Lowest level of a polyomino of 18 squares with free, hard and attractive walls

· · · A B ·
· · · C D ·
· E F G H I
J K L M N ·
O P Q · R ·

In the union of these 18 unit squares, a particle has the energy ∫|∇ψ|² + ∮αψ², so that ∂ψ/∂n + αψ = 0 on the boundary. Here α = −1 along the bottom of OPQ, the left of E and the left of AC; α = ∞ (hard, ψ = 0) along the top of J, the right of I and the top of I; and α = 0 (free, or Neumann) on every other wall. Bound the lowest eigenvalue λ, in the continuum, and decide its sign. Which shared edges matter most to the lower bound?

Bounds are rounded outwards (lower ones down, upper ones up). Gaps and losses come from the printed numbers.

Along a straight run of squares, the energy per unit probability is at least the lowest level of an interval with the same length and end coefficients.

direction | runs | length | α at the ends | level ≥
along x | AB, CD | 2 | −1, 0 | −1.067
along x | EFGHI | 5 | −1, ∞ | −1.000
along x | JKLMN | 5 | 0, 0 | 0
along x | OPQ | 3 | 0, 0 | 0
along x | R | 1 | 0, 0 | 0
along y | ACGM | 4 | 0, 0 | 0
along y | BDHNR | 5 | 0, 0 | 0
along y | EKP, FLQ | 3 | −1, 0 | −1.010
along y | I | 1 | 0, ∞ | 2.467
along y | JO | 2 | −1, ∞ | −0.917

No square's two runs are cheaper than E's, so slicing gives λ ≥ −2.01.

From above, try a piecewise bilinear ψ with these corner values:

 ·  ·  ·  2  1  0  ·
 ·  ·  ·  1  1  0  ·
 ·  2  1  1  1  0  0
 0  0  2  2  1  0  0
 7  7  7  5  1  0  ·
20 20 19 19  0  0  ·

Summed over A to R, ∫|∇ψ|² = (4 + 6 + 0 + 6 + 12 + 6 + 4 + 6 + 0 + 294 + 226 + 106 + 60 + 6 + 1014 + 940 + 1024 + 4)/6 = 1859/3 and ∫ψ² = (58 + 12 + 36 + 12 + 60 + 84 + 58 + 12 + 0 + 588 + 688 + 628 + 210 + 12 + 7068 + 6790 + 6136 + 4)/36 = 5614/9. The integral of ψ² is 1146 where α = −1. So λ ≤ −4737/5614 ≤ −0.8437.

Hersch's method gives each shared edge its own number p, and adds p∫ψ² over that edge to the energy on one side and −p∫ψ² on the other, which changes nothing in total. Each square then separates into intervals with these Robin coefficients at their ends (α at walls), and λ is at least the lowest square's level. The table gives each interval's two coefficients and its ground state, with rounded constants and coordinates measured within the square, and adds up the exact levels, each rounded down.

square | x ends: ground state | y ends: ground state | level ≥
A | (−1, 0.8): cosh(1.03(1−x) + 1.0) | (0.1, 0): cos(0.311(1−y)) | −1.067 + 0.096 = −0.971
B | (−0.8, 0): cosh(1.03(1−x)) | (0.1, 0): cos(0.311(1−y)) | −1.066 + 0.096 = −0.970
C | (−1, 0.78): cosh(1.04(1−x) + 0.98) | (0.23, −0.1): cos(0.320y − 0.62) | −1.074 + 0.102 = −0.972
D | (−0.78, 0): cosh(1.02(1−x)) | (0.18, −0.1): cos(0.246y − 0.63) | −1.032 + 0.060 = −0.972
E | (−1, 0.58): cosh(1.07(1−x) + 0.61) | (0.19, 0): cos(0.423(1−y)) | −1.150 + 0.178 = −0.972
F | (−0.58, 0.52): cosh(0.607(1−x) + 1.3) | (−0.5, 0): cosh(0.772(1−y)) | −0.369 − 0.596 = −0.965
G | (−0.52, 0.89): sinh(0.288(1−x) + 0.34) | (−0.56, −0.23): cosh(0.938(1−y) − 0.25) | −0.083 − 0.881 = −0.964
H | (−0.89, 1.94): sinh(0.711(1−x) + 0.38) | (−0.26, −0.18): cosh(0.677(1−y) − 0.27) | −0.506 − 0.459 = −0.965
I | (−1.94, ∞): sinh(1.85(1−x)) | (0, ∞): cos(πy/2) | −3.407 + 2.467 = −0.940
J | (0, −0.48): cosh(0.753x) | (−1.13, ∞): sinh(0.633(1−y)) | −0.568 − 0.401 = −0.969
K | (0.48, 0.17): cos(0.773x − 0.56) | (−1, −0.19): cosh(1.25(1−y) − 0.15) | 0.596 − 1.565 = −0.969
L | (−0.17, 1.19): sin(0.777(1−x) + 0.58) | (−1.17, 0.5): cosh(1.25(1−y) + 0.42) | 0.603 − 1.575 = −0.972
M | (−1.19, 1.19): exp(−1.19x) | (0, 0.56): cos(0.685y) | −1.417 + 0.469 = −0.948
N | (−1.19, 0): cosh(1.36(1−x)) | (0.74, 0.26): cos(0.938y − 0.67) | −1.846 + 0.880 = −0.966
O | (0, −0.01): cosh(0.100x) | (−1, 1.13): sinh(0.980(1−y) + 1.3) | −0.011 − 0.961 = −0.972
P | (0.01, 0.02): cos(0.173x − 0.058) | (−1, 1): exp(−y) | 0.029 − 1.000 = −0.971
Q | (−0.02, 0): cosh(0.142(1−x)) | (−1, 1.17): sinh(0.974(1−y) + 1.2) | −0.021 − 0.950 = −0.971
R | (0, 0): 1 | (0, −0.74): cosh(0.982y) | −0.964

Hence λ ≥ −0.972, set by C, D, E, L and O. Subdividing tightens this. Each row below uses the optimal p on its grid for the lower bound, and Rayleigh–Ritz with piecewise biquadratic functions for the upper one. The best trial state's kinetic energy is 1.16. Graded parts grow as 1:3:5:… from both ends.

parts per side | numbers p | functions | lower | upper | gap/kinetic energy | time
1 | 24 | 89 | −0.970 | −0.927 | 3.7% | 10 ms
2 equal | 120 | 323 | −0.957 | −0.933 | 2.1% | 30 ms
4 graded | 528 | 1223 | −0.9465 | −0.9369 | 0.83% | 70 ms
8 graded | 2208 | 4751 | −0.9422 | −0.9383 | 0.34% | 0.3 s
16 graded | 9024 | 18719 | −0.9404 | −0.9389 | 0.13% | 1.5 s

The attraction pulls λ below zero, which the bilinear trial state is the first to prove.

The undivided squares give −0.9698 with optimal p. Here one edge at a time is held at p = 0, a plain Neumann cut, and the others are re-optimized.

edge | size of its best p | λ ≥ | loss
L–Q | 1.17 | −1.1258 | 0.1560
J–O | 1.13 | −1.1237 | 0.1539
K–P | 1.00 | −1.0704 | 0.1006
C–G | 0.23 | −0.9975 | 0.0277
L–M | 1.20 | −0.9973 | 0.0275
E–K | 0.19 | −0.9807 | 0.0109
J–K | 0.48 | −0.9796 | 0.0098
E–F | 0.59 | −0.9794 | 0.0096
A–B | 0.80 | −0.9760 | 0.0062
F–L | 0.49 | −0.9734 | 0.0036
M–N | 1.19 | −0.9723 | 0.0025
F–G | 0.52 | −0.9718 | 0.0020
K–L | 0.18 | −0.9716 | 0.0018
G–M | 0.56 | −0.9713 | 0.0015

No other edge costs more than the last row. The largest p, 1.95 at H–I, isn't the most needed: its two squares hold <0.1% of the best trial state, and those of L–Q hold 31%.